Onsager's bound for 12 ions in an anisotropic harmonic trap

12 classical point ions move in three dimensions, each of charge q = 1. A pair at distance r has the energy qq′/r, and the trap gives each particle (2x² + 3y² + 3z²)/2. Enclose the lowest energy E₀.

Bounds are rounded outwards (lower ones down, upper ones up), and the balanced spring constants down. Gaps come from the printed bounds.

Onsager's idea is to smear each charge over a ball of radius a. By Newton's theorem that can only lower the repulsions, and it adds the self-energy 3q²/(5a). The result is a charged fluid, whose energy is convex in its density, so it can't lie below the fluid's equilibrium.

The fluid. A uniform ellipsoid with charge Q = 12 cancels the trap if its semi-axes have the product 3Q/8 = 9/2 and its depolarizing factors are 1/4, 3/8 and 3/8. The semi-axes X, Y, Z = 2.0591, 1.4784, 1.4784 balance spring constants of 1.9998, 2.9996, 2.9996, just below the true ones, which keeps the bound valid. Its energy is 0.9Q² R_F(X², Y², Z²) = 129.6 × 0.599764 ≈ 77.729, with Carlson's elliptic integral.

Smearing also raises a particle's trap energy by (4/5)qa². The two costs are least at a³ = (3/8)q, when the ball has the fluid's density, and then total 0.9q²/a. So a = 0.7211, and with the unrounded a each particle costs 1.24805. Subtracting 14.977 gives E₀ ≥ 62.752.

The best of 300 numerical descents gives 62.752 ≤ E₀ ≤ 63.196. Smearing adds 1.248 to each of its second moments Σqx², which the table compares with the fluid's.
axis | fluid's edge | farthest particle | fluid's moment | crystal's | smeared crystal's
x | 2.06 | 1.42 | 10.18 | 9.006 | 10.25
y | 1.48 | 0.94 | 5.246 | 3.971 | 5.219
z | 1.48 | 0.92 | 5.246 | 4.069 | 5.317

Overlapping balls account for 12.0% of the gap (uncertified, from unrounded values): 30 pairs within 1.44, the closest at 1.12. The rest is the smeared crystal's energy above the fluid's. Relative to the correlation energy, 14.53, by which the crystal undercuts the 77.729 of the fluid, the gap is 3.1%. Other shapes, each at its best size, do no better:
smearing | lower bound | gap
hollow spheres | 62.00 | 8.2%
Gaussian clouds | 62.244 | 6.6%

By the virial theorem the trap holds a third of E₀, so in any ground state its energy is between 20.917 and 21.066.